Bose–Bose mixture on the fishbone chain at filling 1/4 + 1/4

Each site of the infinite fishbone chain (a backbone of A sites, each with two B sites hanging from it) holds any number of bosons a and b, with n = n_a + n_b. An A site (1/3 of all) has 2 backbone bonds and 2 side bonds, and a B site has 1 side bond.
H = −Σ_backbone K_ij − ½ Σ_side K_ij + Σ u_i, with K_ij = a_i†a_j + ¼b_i†b_j + h.c. and u = n_a(n_a − 1) + n_b(n_b − 1) + ½n_a n_b.
Bound e, the lowest energy per site at mean density ⟨n_a⟩ = 1/4 and ⟨n_b⟩ = 1/4.

Bounds and percentage ranges are rounded outwards (lower ends down, upper ends up), and the tail's coefficients down. Gaps and other percentages come from the printed numbers.

Anderson's bound writes H as a sum of overlapping cluster Hamiltonians h, each at least its lowest level. A chemical potential handles the density: replacing u by v = u + 1.18n_a + 0.26n_b shifts e by 0.36. Each h conserves N = Σ n, so small N can be diagonalized (levels at or near the minimum are rounded down, to certified floors). For the tail of large N, h is bounded by a sum of one-site floors, since K_ij ≤ κ_i + κ_j with κ = n_a + ¼n_b, and minimizing over the composition gives u ≥ (5/8)n² − n. Of the coefficients of n_a and n_b, the lower is used for n.
A backbone bond has h = −K₁₂ + (1/3)(v₁ + v₂). On |a, b⟩, |ab, 0⟩ (symmetrized) it is [0.48, −5/4; −5/4, 97/150]. For N = 0…7 the lowest levels, with their (N_a, N_b), are 0, −0.607 (1, 0), −0.9076 (2, 0), −0.9084 (2, 1), −0.809 (3, 1), −0.489 (3, 2), 0.017 (4, 2), 0.772 (4, 3). For whole n the floor is (5/24)n² − 0.94n ≥ 0.6n − 212/75 on each end, so h ≥ 0.6N − 424/75, which is at least −0.8534 from N = 8 on.
A side bond, from A to B, has h = −½K₁₂ + (1/6)v₁ + v₂. On |0, ab⟩, |b, a⟩, |a, b⟩, |ab, 0⟩ it is [1.94, −1/8, −1/2, 0; −1/8, 367/300, 0, −1/2; −1/2, 0, 137/300, −1/8; 0, −1/2, −1/8, 97/300]. For N = 0…5 the lowest levels, with their (N_a, N_b), are 0, −0.0138 (0, 1), 0.042 (1, 1), 0.29 (1, 2), 0.684 (2, 2), 1.23 (2, 3). For whole n the floor is (5/48)n² − 0.47n ≥ 0.6n − 659/240 on A and 0.625n² − 0.865n ≥ 0.6n − 0.84 on B, so h ≥ 0.6N − 3.5859, which is at least 0.0141 from N = 6 on.
So e ≥ −0.36 + 1/3 × (−0.9084) + 2/3 × (−0.0138) ≥ −0.672.

Trial states bound e from above. The best Gutzwiller product of one-site states that was found has probabilities P(0), P(1), … ≈ 0.307, 0.466, 0.194, 0.031, 0.002, <0.001, … with |⟨a⟩| = 0.76 and |⟨b⟩| = 0.55 on A, and 0.738, 0.252, 0.010, <0.001, … with |⟨a⟩| = 0.27 and |⟨b⟩| = 0.41 on B. From its unrounded amplitudes, on-site energy 0.113 and hopping −0.607 give e ≤ −0.494. Products of clusters of 2 and 1 sites, holding 1/2 of the backbone bonds, give −0.498. Matrix-product states of bond dimension 2, 4 and 8 give −0.509, −0.514 and −0.516.

In the table, a cluster's bonds first have equal weights within a class, each with its share of its ends. Then each u, n_a, n_b and bond gets its own weight. The chemical potential is optimized for every entry. Sectors up to the listed N are certified one by one, on symmetric states, which hold the lowest level by Perron–Frobenius. An asterisk means that the tail's floor is reached, so a higher N could do better. Gaps from the reweighted bounds to −0.516 are relative to T = 0.617, the size of the hopping energy in the matrix-product state.
clusters | sites | N ≤ | states in the largest sector | e ≥ (equal) | e ≥ (reweighted) | gap | seconds
bonds | 2, 2 | 18 | 100 | −0.672 | −0.592* | 12% | 3
pairs of adjacent bonds of one class | 3, 3 | 19 | 1830 | −0.643 | −0.565* | 7.9% | 19

For the pairs of adjacent bonds of one class, leaving the weights of n or of u unoptimized gives −0.592 or −0.579. With all weights free, also making equivalent sites agree on every P(n) up to n = 4 gives −0.562. Thus −0.562 ≤ e ≤ −0.516, and the Gutzwiller bound is too high by 3.5% to 12% of T.

With the hopping scaled by s, using reweighted bonds:
s | e ≥ | Gutzwiller e ≤
1/4 | −0.130 | −0.085
1/2 | −0.274 | −0.206
3/4 | −0.431 (limited by the tail) | −0.345
5/4 | −0.755 (limited by the tail) | −0.648
3/2 | −0.922 (limited by the tail) | −0.806
2 | −1.260 (limited by the tail) | −1.129
As e is concave in s, the true hopping energy at s = 1 is at least (−1.26 + 0.516)/1 = −0.744 and at most (−0.516 + 0.13)/0.75 < −0.514.